H₄³⁺ as a chain with a short middle bond: a lower bound from the local energy of a combination of Slater functions

An electron moves around these fixed nuclei, with positions (x, y, z) in bohr:
  1: charge 1 at (0, 0, −7.2)
  2: charge 1 at (0, 0, −2)
  3: charge 1 at (0, 0, 2)
  4: charge 1 at (0, 0, 7.2)
E is the ground-state energy. In atomic units, without the constant repulsion between the nuclei, H = −∇²/2 + V, where V is the sum over the nuclei of −(charge)/(distance from the nucleus). Write Δ for ∇².
A variational calculation with many Gaussians gives E ≈ −1.0908 (computed). The task is to prove a lower bound without a basis set.

Terms that are alike share a coefficient, and are written as sums:
  Σ is over all the nuclei
  Σ_A is over nuclei 1 and 4
  Σ_B is over nuclei 2 and 3
  Σ_K is over the pair (2, 3), 4.0 apart
  Σ_L is over the pairs (1, 2) and (4, 3), 5.2 apart
Inside a sum, a is the electron's distance from the first nucleus and b from the second. So |∇a| = 1 and Δa = 2/a, and c = ∇a·∇b is the cosine of the angle between the directions to the two nuclei. Also r² = x² + y² + z².

For a positive function P, which may have cusps but no kink across a surface, the local energy of φ = P is
  W = Hφ/φ = V − ΔP/(2P).
For any state ψ, integration by parts gives ⟨ψ|H − W|ψ⟩ = ∫|∇ψ − ψ∇φ/φ|²/2 ≥ 0, so E ≥ inf W (Barta's inequality). If P is a linear combination of fixed functions, W ≥ a given bound is one linear constraint on the coefficients for each point, so the best bound comes from linear programs, and needs no integrals. Only a few constraints are active. Adding a multiple of f to P changes W at the rate ((V − W)f − Δf/2)/P. The sum of these rates, weighted by the active constraints' Lagrange multipliers, is the rate at which the best bound starts to change, so it gives the coefficient's sign. The exception is an f that outgrows P far away, as a negative coefficient would then make P negative. Limits are for ε → 0⁺. Where W diverges, the constraint is that its leading coefficient is not negative, and the rates are those of that coefficient. The rates use the printed coefficients. Multipliers and optimized values are only computed. The multipliers add up to 1, apart from those where W diverges, and negligible ones are left out. “Proved” means that P > 0 and W ≥ the bound were verified for all configurations by interval arithmetic on boxes, with 1/r as a coordinate far away, and with each pole bounded through its coefficient. Proved bounds are rounded down, and the gaps and their percentages come from the bounds and E as printed.

Far away, W tends to −k²/2 if P falls off as exp(−kr), so the bound can only approach E if k ≤ √(−2E) ≈ 1.48. Start with equal orbitals on all the nuclei, P = Σ(exp(−1.2a)). At a nucleus, W has a pole with coefficient 1.2/P minus the charge. For one nucleus of each kind:
  nucleus 1: P ≈ 1.002, coefficient 0.198
  nucleus 2: P ≈ 1.010, coefficient 0.188
No pole is negative, and E ≥ −1.4 is proved, which leaves a gap of 0.31 to the computed E. W is lowest at (0, 0, 0), 2.0 from nuclei 2 and 3, which is constraint (1).

Each new term comes from a scan of simple ones, with exponents and constants sized from the variational calculation. Every candidate in turn is added, with all the coefficients roughly optimized, and is set aside if that fails or makes them very large. One of the rest is picked by how close its bound comes to the computed E, with a penalty for a long formula. The other candidates shown are sampled afterwards, favouring those that gain, but leaving out any that beat it or nearly tie. Pairs of the candidates shown are tried too, though some may be skipped. A pair is kept only if it looks clearly better than those tried that include the term picked and have no tiny coefficient. The search also tries dropping a term that it added earlier. These tries are reported only when they are adopted.

Round 1. About 70 candidates are tried for a term βf, including these:
  f = Σ_K((a + b)² exp(−0.6a − 0.6b)), Δf = Σ_K((4(a + b)/a − 1.2(a + b)²/a + 4(a + b)/b − 1.2(a + b)²/b + 4(1 + c) − 4.8(1 + c)(a + b) + 0.72(1 + c)(a + b)²) exp(−0.6a − 0.6b)). It outgrows P far away, so β ≥ 0.
  f = Σ_K((a + b) exp(−0.6a − 0.6b)), Δf = Σ_K((2/a − 1.2(a + b)/a + 2/b − 1.2(a + b)/b − 2.4(1 + c) + 0.72(1 + c)(a + b)) exp(−0.6a − 0.6b)). It outgrows P far away, so β ≥ 0.
  f = Σ_K((a − b)² exp(−0.6a − 0.6b)), Δf = Σ_K((4(a − b)/a − 1.2(a − b)²/a − 4(a − b)/b − 1.2(a − b)²/b + 4(1 − c) + 0.72(1 + c)(a − b)²) exp(−0.6a − 0.6b)).
  f = Σ_A(a exp(−2a)), Δf = Σ_A((2/a − 8 + 4a) exp(−2a)).
  f = exp(−2√(5 + r²)), Δf = (4r²/(5 + r²) + 2r²/((5 + r²)√(5 + r²)) − 6/√(5 + r²)) exp(−2√(5 + r²)).
With all the coefficients optimized again:
  f | rate at (1) | best β | bound
  Σ_K((a + b)² exp(−0.6a − 0.6b)) | 1.8 | 0.11 | −1.30
  Σ_K((a + b) exp(−0.6a − 0.6b)) | 0.94 | 0.79 | −1.25
  Σ_K((a − b)² exp(−0.6a − 0.6b)) | −2.0 | −0.24 | −1.27
  Σ_A(a exp(−2a)) | −0.000059 | no gain (meaning under about 1% of what is left to gain)
  exp(−2√(5 + r²)) | 0.092 | 1.8 | −1.27
Keep Σ_K((a + b) exp(−0.6a − 0.6b)), so that P = Σ(exp(−1.2a)) + β Σ_K((a + b) exp(−0.6a − 0.6b)).
With β = 0.7, E ≥ −1.251 is proved, which leaves a gap of 0.16.

Round 2. About 70 candidates are tried for a term γf, including these:
  f = Σ_K(b exp(−1.2a) + a exp(−1.2b)), Δf = Σ_K((2/b − 2.4b/a + 1.44b − 2.4c) exp(−1.2a) + (2/a − 2.4a/b + 1.44a − 2.4c) exp(−1.2b)).
  f = Σ_L((b − a) exp(−1.2b)), Δf = Σ_L((−2/a + 2/b − 4.8 + 2.4a/b − 1.44a + 1.44b + 2.4c) exp(−1.2b)).
  f = Σ_L((a − b) exp(−1.2a)), Δf = Σ_L((2/a − 2/b − 4.8 + 2.4b/a + 1.44a − 1.44b + 2.4c) exp(−1.2a)).
  f = Σ_L((a − b)² exp(−0.6a − 0.6b)), Δf = Σ_L((4(a − b)/a − 1.2(a − b)²/a − 4(a − b)/b − 1.2(a − b)²/b + 4(1 − c) + 0.72(1 + c)(a − b)²) exp(−0.6a − 0.6b)).
With all the coefficients optimized again:
  f | best γ | bound
  Σ_K(b exp(−1.2a) + a exp(−1.2b)) | 0.062 | −1.235
  Σ_L((b − a) exp(−1.2b)) | 0.041 | −1.216
  Σ_L((a − b) exp(−1.2a)) | 0.096 | −1.188
  Σ_L((a − b)² exp(−0.6a − 0.6b)) | −0.065 | −1.178
Keep Σ_L((a − b)² exp(−0.6a − 0.6b)), so that P = Σ(exp(−1.2a)) + β Σ_K((a + b) exp(−0.6a − 0.6b)) + γ Σ_L((a − b)² exp(−0.6a − 0.6b)).
With γ = −0.06 and β = 0.5, E ≥ −1.179 is proved, which leaves a gap of 0.088.
At the optimum, the active constraints are:
  (1) (0, 0, 3.52), 1.5 from nucleus 3: multiplier 0.88
  (2) (0, 0, 0.9), 1.1 from nucleus 3: multiplier 0.12

Round 3. About 70 candidates are tried for a term δf, including these:
  f = Σ_B(a exp(−1.2a)), Δf = Σ_B((2/a − 4.8 + 1.44a) exp(−1.2a)).
  f = Σ_K(ab exp(−a − b)), Δf = Σ_K((2a/b + 2b/a − 4a − 4b + 2c + 2ab − 2ac − 2bc + 2abc) exp(−a − b)).
  f = Σ_K((a − b) exp(−1.2a) + (b − a) exp(−1.2b)), Δf = Σ_K((2/a − 2/b − 4.8 + 2.4b/a + 1.44a − 1.44b + 2.4c) exp(−1.2a) + (−2/a + 2/b − 4.8 + 2.4a/b − 1.44a + 1.44b + 2.4c) exp(−1.2b)).
  f = Σ_B(a² exp(−2a)), Δf = Σ_B((6 − 12a + 4a²) exp(−2a)).
  f = Σ_K(exp(−0.6a − 1.2b) + exp(−1.2a − 0.6b)), Δf = Σ_K((−1.2/a − 2.4/b + 1.8 + 1.44c) exp(−0.6a − 1.2b) + (−2.4/a − 1.2/b + 1.8 + 1.44c) exp(−1.2a − 0.6b)).
  f = Σ_K(exp(−2a − 2b)), Δf = Σ_K((−4/a − 4/b + 8 + 8c) exp(−2a − 2b)).
With all the coefficients optimized again:
  f | rates at (1), (2) | weighted sum | best δ | bound
  Σ_B(a exp(−1.2a)) | 0.45, 0.10 | 0.41 | 0.10 | −1.164
  Σ_K(ab exp(−a − b)) | −0.0032, 0.033 | 0.0011 | 0.81 | −1.177
  Σ_K((a − b) exp(−1.2a) + (b − a) exp(−1.2b)) | −0.50, 1.2 | −0.30 | no gain
  Σ_B(a² exp(−2a)) | 0.32, 0.14 | 0.30 | 0.093 | −1.161
  Σ_K(exp(−0.6a − 1.2b) + exp(−1.2a − 0.6b)) | −0.023, 0.092 | −0.0092 | no gain
  Σ_K(exp(−2a − 2b)) | −0.000023, 0.0016 | 0.00017 | 26 | −1.177
Keep Σ_B(a² exp(−2a)), so that P = Σ(exp(−1.2a)) + β Σ_K((a + b) exp(−0.6a − 0.6b)) + γ Σ_L((a − b)² exp(−0.6a − 0.6b)) + δ Σ_B(a² exp(−2a)).
With δ = 0.09, γ = −0.1 and β = 0.404, E ≥ −1.163 is proved, which leaves a gap of 0.072.
At the optimum, the active constraints are:
  (1) (0, 0, 1.24), 0.76 from nucleus 3: multiplier 0.45
  (2) (0, 0, 0), 2.0 from nuclei 2 and 3: multiplier 0.34
  (3) (0, 0, 2.77), 0.77 from nucleus 3: multiplier 0.21

Round 4. So far k = 1.2. Try other values in P = Σ(exp(−ka)) + β Σ_K((a + b) exp(−0.5ka − 0.5kb)) + γ Σ_L((a − b)² exp(−0.5ka − 0.5kb)) + δ Σ_B(a² exp(−2a)), optimizing the coefficients for each:
  k = 1: −1.238
  k = 1.1: −1.185
  k = 1.2: −1.161
  k = 1.3: −1.189
  k = 1.4: −1.272
So k stays at 1.2.

Round 5. About 70 candidates are tried for a term ηf, including these:
  f = Σ_K((a − b) exp(−1.2a) + (b − a) exp(−1.2b)).
  f = exp(−1.2√(5 + r²)), Δf = (1.44r²/(5 + r²) + 1.2r²/((5 + r²)√(5 + r²)) − 3.6/√(5 + r²)) exp(−1.2√(5 + r²)).
  f = Σ_K(exp(−1.2b)/(1 + a) + exp(−1.2a)/(1 + b)), Δf = Σ_K((−2.4/(a(1 + b)) + 1.44/(1 + b) − 2/(b(1 + b)²) + 2.4c/(1 + b)² + 2/(1 + b)³) exp(−1.2a) + (−2.4/(b(1 + a)) + 1.44/(1 + a) − 2/(a(1 + a)²) + 2.4c/(1 + a)² + 2/(1 + a)³) exp(−1.2b)).
  f = Σ_K(exp(−a − b)), Δf = Σ_K((−2/a − 2/b + 2 + 2c) exp(−a − b)).
  f = Σ_L(exp(−a − b)), Δf = Σ_L((−2/a − 2/b + 2 + 2c) exp(−a − b)).
With all the coefficients optimized again:
  f | rates at (1), (2), (3) | weighted sum | best η | bound
  Σ_K((a − b) exp(−1.2a) + (b − a) exp(−1.2b)) | 0.88, 1.4, −1.6 | 0.54 | 0.012 | −1.156
  exp(−1.2√(5 + r²)) | −0.024, 0.15, −0.022 | 0.036 | 0.94 | −1.130
  Σ_K(exp(−1.2b)/(1 + a) + exp(−1.2a)/(1 + b)) | 0.073, 0.042, −0.011 | 0.045 | 1.4 | −1.146
  Σ_K(exp(−a − b)) | 0.030, 0.051, −0.010 | 0.029 | 1.7 | −1.134
  Σ_L(exp(−a − b)) | −0.0029, −0.00093, 0.011 | 0.00069 | 4.9 | −1.159
Keep exp(−1.2√(5 + r²)), so that P = Σ(exp(−1.2a)) + β Σ_K((a + b) exp(−0.6a − 0.6b)) + γ Σ_L((a − b)² exp(−0.6a − 0.6b)) + δ Σ_B(a² exp(−2a)) + η exp(−1.2√(5 + r²)).
With η = 0.9, δ = 0.19, γ = −0.11 and β = 0.011, E ≥ −1.132 is proved, which leaves a gap of 0.041.
At the optimum, the active constraints are:
  (1) (0, 0, 1.05), 0.95 from nucleus 3: multiplier 0.61
  (2) (0, 0, 2.61), 0.61 from nucleus 3: multiplier 0.19
  (3) (2.9, 0, 2.6), 3.0 from nucleus 3: multiplier 0.15
  (4) (2.5, 0, 0.1), 3.1 from nucleus 3: multiplier 0.05

Round 6. The term Σ_K((a + b) exp(−0.6a − 0.6b)) now adds little, as the others alone can reach −1.131.
Drop it, so that P = Σ(exp(−1.2a)) + γ Σ_L((a − b)² exp(−0.6a − 0.6b)) + δ Σ_B(a² exp(−2a)) + η exp(−1.2√(5 + r²)).
With η = 1, δ = 0.2 and γ = −0.11, E ≥ −1.133 is proved, which leaves a gap of 0.042.
At the optimum, the active constraints are:
  (1) (2.88, 0, 2.54), 2.9 from nucleus 3: multiplier 0.64
  (2) (0, 0, 1.17), 0.83 from nucleus 3: multiplier 0.32
  (3) (0, 0, 2.68), 0.68 from nucleus 3: multiplier 0.04

Round 7. About 70 candidates are tried for a term βf, including these:
  f = Σ_L((a + b)² exp(−0.6a − 0.6b)), Δf = Σ_L((4(a + b)/a − 1.2(a + b)²/a + 4(a + b)/b − 1.2(a + b)²/b + 4(1 + c) − 4.8(1 + c)(a + b) + 0.72(1 + c)(a + b)²) exp(−0.6a − 0.6b)). It outgrows P far away, so β ≥ 0.
  f = Σ_L((b² − a²) exp(−4b)), Δf = Σ_L((8a²/b − 24b − 16a² + 16ac + 16b²) exp(−4b)).
  f = Σ_L(exp(−1.2a − 0.6b)), Δf = Σ_L((−2.4/a − 1.2/b + 1.8 + 1.44c) exp(−1.2a − 0.6b)).
  f = Σ_B(exp(−2a)), Δf = Σ_B((4 − 4/a) exp(−2a)).
  f = Σ_K((a + b)² exp(−0.6a − 0.6b)). It outgrows P far away, so β ≥ 0.
  f = Σ_K(exp(−0.96a − 0.24b) + exp(−0.24a − 0.96b)), Δf = Σ_K((−1.92/a − 0.48/b + 0.0576(17 + 8c)) exp(−0.96a − 0.24b) + (−0.48/a − 1.92/b + 0.0576(17 + 8c)) exp(−0.24a − 0.96b)).
  f = Σ_B(exp(−1.2a)/(1 + a)), Δf = Σ_B((−2.4/(a(1 + a)) + 1.44/(1 + a) − 2/(a(1 + a)²) + 2.4/(1 + a)² + 2/(1 + a)³) exp(−1.2a)).
With all the coefficients optimized again:
  f | rates at (1), (2), (3) | weighted sum | best β | bound
  Σ_L((a + b)² exp(−0.6a − 0.6b)) | 4.5, −0.91, −1.6 | 2.5 | 0.00041 | −1.130
  Σ_L((b² − a²) exp(−4b)) | 0.031, 8.3, 16 | 3.3 | 0.0017 | −1.129
  Σ_L(exp(−1.2a − 0.6b)) | −0.0026, −0.0015, 0.00064 | −0.0021 | −0.21 | −1.131
  Σ_B(exp(−2a)) | −0.076, −0.13, 0.039 | −0.089 | −0.15 | −1.120
  Σ_K((a + b)² exp(−0.6a − 0.6b)) | 4.3, −1.8, −1.3 | 2.1 | 0.00043 | −1.130
  Σ_K(exp(−0.96a − 0.24b) + exp(−0.24a − 0.96b)) | 0.017, 0.12, −0.078 | 0.046 | 0.10 | −1.129
  Σ_B(exp(−1.2a)/(1 + a)) | −0.057, −0.13, −0.019 | −0.079 | −0.13 | −1.122
Keep Σ_B(exp(−2a)), so that P = Σ(exp(−1.2a)) + γ Σ_L((a − b)² exp(−0.6a − 0.6b)) + δ Σ_B(a² exp(−2a)) + η exp(−1.2√(5 + r²)) + β Σ_B(exp(−2a)).
With β = −0.15, η = 1, δ = 0.09 and γ = −0.087, E ≥ −1.121 is proved, which leaves a gap of 0.030.
At the optimum, the active constraints are:
  (1) (2.38, 0, 3.03), 2.6 from nucleus 3: multiplier 0.85
  (2) (0, 0, 0.9), 1.1 from nucleus 3: multiplier 0.11
  (3) (0, 0, 2.25), 0.25 from nucleus 3: multiplier 0.04

Round 8. About 70 candidates are tried for a term ζf, including these:
  f = Σ_K((a − b) exp(−1.2a) + (b − a) exp(−1.2b)).
  f = z² exp(−1.2√(5 + r²))/(5 + r²), Δf = (2/(5 + r²) − 8.4z²/((5 + r²)√(5 + r²)) − 14z²/(5 + r²)² + 1.44r²z²/(5 + r²)² + 6r²z²/((5 + r²)²√(5 + r²)) + 8r²z²/(5 + r²)³) exp(−1.2√(5 + r²)).
  f = Σ_K(exp(−0.96a − 0.24b) + exp(−0.24a − 0.96b)).
  f = Σ_L((b − a) exp(−1.2b)).
  f = Σ_A(exp(−1.2a)/(5 + a)), Δf = Σ_A((−2.4/(a(5 + a)) + 1.44/(5 + a) − 2/(a(5 + a)²) + 2.4/(5 + a)² + 2/(5 + a)³) exp(−1.2a)).
  f = Σ_L(a exp(−1.2b)), Δf = Σ_L((2/a − 2.4a/b + 1.44a − 2.4c) exp(−1.2b)). It outgrows P far away, so ζ ≥ 0.
  f = Σ_K(b exp(−1.2a) + a exp(−1.2b)). It outgrows P far away, so ζ ≥ 0.
With all the coefficients optimized again:
  f | rates at (1), (2), (3) | weighted sum | best ζ | bound
  Σ_K((a − b) exp(−1.2a) + (b − a) exp(−1.2b)) | 0.090, 1.8, −8.0 | −0.046 | no gain
  z² exp(−1.2√(5 + r²))/(5 + r²) | 0.011, 0.022, −0.049 | 0.0098 | 0.42 | −1.1177
  Σ_K(exp(−0.96a − 0.24b) + exp(−0.24a − 0.96b)) | −0.00670, 0.133, −0.196 | 0.0011 | no gain
  Σ_L((b − a) exp(−1.2b)) | 0.82, −0.089, −5.3 | 0.48 | 0.0058 | −1.1188
  Σ_A(exp(−1.2a)/(5 + a)) | −0.0021, −0.00017, −0.0018 | −0.0019 | −2.5 | −1.1165
  Σ_L(a exp(−1.2b)) | −0.13, 0.17, 1.9 | −0.016 | no gain
  Σ_K(b exp(−1.2a) + a exp(−1.2b)) | 0.60, −1.7, 4.6 | 0.51 | 0.0040 | −1.1189
Some of their pairs, including the one that looked best, as ζf + κg:
  f | g | best ζ, κ | bound
  Σ_K((a − b) exp(−1.2a) + (b − a) exp(−1.2b)) | Σ_K(exp(−0.96a − 0.24b) + exp(−0.24a − 0.96b)) | −0.039, 0.37 | −1.1185
  Σ_K(exp(−0.96a − 0.24b) + exp(−0.24a − 0.96b)) | Σ_L((b − a) exp(−1.2b)) | 0.69, 0.060 | −1.1069
  z² exp(−1.2√(5 + r²))/(5 + r²) | Σ_A(exp(−1.2a)/(5 + a)) | 0.46, −2.5 | −1.1122
  Σ_L((b − a) exp(−1.2b)) | Σ_A(exp(−1.2a)/(5 + a)) | 0.00090, −2.5 | −1.1164
Keep Σ_K(exp(−0.96a − 0.24b) + exp(−0.24a − 0.96b)) and Σ_L((b − a) exp(−1.2b)), so that P = Σ(exp(−1.2a)) + γ Σ_L((a − b)² exp(−0.6a − 0.6b)) + δ Σ_B(a² exp(−2a)) + η exp(−1.2√(5 + r²)) + β Σ_B(exp(−2a)) + ζ Σ_K(exp(−0.96a − 0.24b) + exp(−0.24a − 0.96b)) + κ Σ_L((b − a) exp(−1.2b)).
With κ = 0.06, ζ = 0.7, β = −0.03, η = 0.5, δ = 0.029 and γ = −0.1, E ≥ −1.1071 is proved, which leaves a gap of 0.016.

In all, P = Σ(exp(−1.2a)) − 0.1 Σ_L((a − b)² exp(−0.6a − 0.6b)) + 0.029 Σ_B(a² exp(−2a)) + 0.5 exp(−1.2√(5 + r²)) − 0.03 Σ_B(exp(−2a)) + 0.7 Σ_K(exp(−0.96a − 0.24b) + exp(−0.24a − 0.96b)) + 0.06 Σ_L((b − a) exp(−1.2b))
gives E ≥ −1.1071. The gap is 1.5% of the binding energy, −E.